Weighted clusters for the spin-1/2 XY model on the J₁–J₂ kagome lattice, J = (−1, 0.2), Δ = 0

Spins 1/2 sit on the infinite J₁–J₂ kagome lattice. Its 2D cell has three sites (A1 to A3), and A2(1,−1) is A2 shifted by (1,−1) cells. Each cell's twelve bonds form two symmetry classes:
class 1, J₁ = −1: A1–A2, A1–A2(1,−1), A1–A3, A1–A3(0,−1), A2–A3, A2–A3(−1,0) (first neighbours, making a connected net)
class 2, J₂ = 0.2: A1–A2(1,0), A1–A2(0,−1), A1–A3(−1,0), A1–A3(1,−1), A2–A3(0,−1), A2–A3(−1,1) (second neighbours, making separate nets)
H = Σ J (SˣᵢSˣⱼ + SʸᵢSʸⱼ + Δ SᶻᵢSᶻⱼ) counts each bond once, with Δ = 0 and ħ = 1. Bound the ground-state energy per site, e.

Bounds are rounded outwards (lower ones down, upper ones up). Gaps and percentages come from the printed numbers.

Let t₁, t₂ be the means of ⟨SˣSˣ + SʸSʸ⟩ over each class and z₁, z₂ those of ⟨SᶻSᶻ⟩ over each class. Then e = −2t₁ + 0.4 t₂. One bond splits by its total Sᶻ, with levels −0.5, 0.5, 0 in class 1; −0.1, 0.1, 0 in class 2. Term by term, e ≥ −2 × 0.5 − 2 × 0.1 = −1.2000.

Any state bounds e from above. These repeat a unit along the given cell vectors, perhaps with commuting or disjoint gates on top, so that interval arithmetic can evaluate them on the infinite lattice.
optimized unit | repeated by | e ≤
three unentangled spins | (1,0) (0,1) | −0.4 + 10⁻⁶
three spins with 12 commuting gates exp(−iθSᶻSᶻ), one a bond, in local axes | (1,0) (0,1) | −0.4605
one 12-site cluster | (2,0) (0,2) | −0.4506
one 12-site cluster joined by two 4-site gates | (2,0) (0,2) | −0.4650

For Anderson's cluster bound, spread one cell's total couplings, −6 for t₁, 1.2 for t₂, 0 for z₁ and 0 for z₂, over the matching terms in a cluster, to make an operator W. Averaged over its symmetry copies, ⟨W⟩ = 3e in the ground state, so e ≥ λ/3 for its lowest eigenvalue λ. The weights can be tuned, and other terms added with weights that cancel over equivalent places, since neither changes that average. These are six of 50 clusters tried with tuned weights, each the best trade-off of bound and simplicity in its size range, except II, picked as a weaker contrast:
I, A1 with four of its eight neighbours: A1, A2, A3, A3(0,−1), A2(1,−1)
II, a class-2 triangle with three of its 15 neighbours: A1, A2(1,0), A3(1,−1), A3, A1(1,0), A2(1,−1)
III, a class-1 triangle with four of its twelve neighbours: A1, A2, A3, A1(0,1), A3(0,−1), A2(1,0), A2(1,−1)
IV, a class-1 triangle with six of its twelve neighbours: A1, A2, A3, A1(0,1), A2(1,0), A3(−1,0), A3(0,−1), A1(−1,1), A2(1,−1)
V, a class-2 triangle with nine of its 15 neighbours: A1, A2(1,0), A3(1,−1), A3, A1(1,0), A2(1,−1), A2, A1(0,1), A3(1,0), A3(0,−1), A1(1,−1), A2(2,−1)
VI, a square with eight of its 16 neighbours and two further sites: A1, A2, A1(−1,0), A2(0,−1), A3(−1,0), A3(0,−1), A3, A3(−1,−1), A1(0,−1), A2(−1,0), A1(−1,1), A2(1,−1), A3(−2,1), A3(1,−2)

The table has certified lower bounds on e, with the number of free weights in brackets. The gap is from a row's best bound to the best trial state's energy, relative to that energy's magnitude, 0.4650.
cluster | sites | bonds by class | equal weights | tuned weights | added pair terms | added four-site terms | gap | seconds
I | 5 | 6+2 | −0.5596 | −0.5036 (2) | none free | none free | 8.3% | 0.1
II | 6 | 6+6 | −0.5855 | none free | none free | none free | 26% | 0.2
III | 7 | 9+4 | −0.5391 | −0.4915 (10) | −0.4878 (12) | −0.4859 (45) | 4.5% | 0.4
IV | 9 | 12+6 | −0.5354 | −0.4847 (4) | none free | −0.4840 (15) | 4.1% | 0.6
V | 12 | 18+12 | −0.5024 | −0.4822 (4) | none free | −0.4817 (15) | 3.6% | 2
VI | 14 | 18+16 | −0.5443 | −0.4805 (16) | −0.4791 (34) | not run | 3.0% | 12
On VI, tuned weights close 80% of the gap from −0.5443 and added pair terms 1.8%. The 5 sites of I beat the 6 of II by 0.0819.

Number the sites of V from 1 to 12. Each row's terms share its weight evenly.
for | terms | equal weight | mean in a ground state of that W | tuned weight
t₁ | 1–4, 1–6, 2–4, 2–5, 3–5, 3–6 | −2 | 0.238 | −4.3
t₁ | 1–7, 1–10, 2–8, 2–9, 3–11, 3–12, 4–7, 4–8, 5–9, 5–12, 6–10, 6–11 | −4 | 0.317 | −1.7
t₂ | 1–2, 1–3, 2–3, 4–5, 4–6, 5–6 | 0.6 | 0.165 | 0.7
t₂ | 7–8, 7–10, 8–9, 9–12, 10–11, 11–12 | 0.6 | 0.229 | 0.5
z₁ | 1–4, 1–6, 2–4, 2–5, 3–5, 3–6 | 0 | −0.028 | −1.2
z₁ | 1–7, 1–10, 2–8, 2–9, 3–11, 3–12, 4–7, 4–8, 5–9, 5–12, 6–10, 6–11 | 0 | −0.087 | 1.2
z₂ | 1–2, 1–3, 2–3, 4–5, 4–6, 5–6 | 0 | 0.005 | −0.2
z₂ | 7–8, 7–10, 8–9, 9–12, 10–11, 11–12 | 0 | −0.008 | 0.2
Equal weights let t₁ be 0.238 on 1–4 but 0.317 on the equivalent 1–7. Tuning gives these two terms the weights −0.72 and −0.14, and both means become 0.283 in a mixture of the tuned W's lowest states. For total Sᶻ = 0, 1, 2, 3, 4, W's lowest levels are −1.4464, −1.4307, −1.3775, −1.2493, −0.9575, and no other sector goes below the least of them. With these rounded weights, interval Cholesky factorization proves W ≥ −1.4464, so e ≥ −0.4822.

The best lower bound is the table's entry for VI with added pair terms, whose certificate isn't printed. So −0.4791 ≤ e ≤ −0.4650, which is 0.0650 to 0.0791 below the unentangled state's −0.4. Diagonalizing 12 sites with periods (2,0) (0,2) gives an uncertified −0.4816, which the lower bound rules out for the infinite lattice.
uncertified mean | optimum of cluster VI | best trial state | difference × coefficient in e
t₁ | 0.2813 | 0.2730 | 0.0166
t₂ | 0.2089 | 0.2021 | −0.0027
z₁ | −0.0554 | −0.0507 | 0.0000
z₂ | 0.0003 | 0.0037 | 0.0000
The last column adds up to 0.0139, which differs from cluster VI's gap of 0.0141 owing to rounding.

Retuning cluster V, without added terms, at other values of Δ gives these bounds, beside its uncertified means:
Δ | e ≥ | t₁ | t₂ | z₁ | z₂
−0.6 | −0.5573 | 0.27 | 0.18 | −0.07 | 0.01
−0.4 | −0.5307 | 0.28 | 0.19 | −0.06 | 0.01
−0.2 | −0.5056 | 0.28 | 0.20 | −0.06 | 0.01
0.2 | −0.4605 | 0.29 | 0.22 | −0.05 | −0.003
0.4 | −0.4409 | 0.29 | 0.24 | −0.05 | −0.01
0.8 | −0.4099 | 0.28 | 0.26 | −0.03 | −0.02
Used as a trial state at another Δ, the original ground state has energy e + (−2z₁ + 0.4 z₂)(Δ), which can't be below that row's bound. Since e ≤ −0.4650, Δ = 0.8 gives −2z₁ + 0.4 z₂ ≥ (−0.4099 + 0.4650)/0.8 ≥ 0.068 and Δ = −0.6 gives −2z₁ + 0.4 z₂ ≤ (−0.5573 + 0.4650)/(−0.6) ≤ 0.154.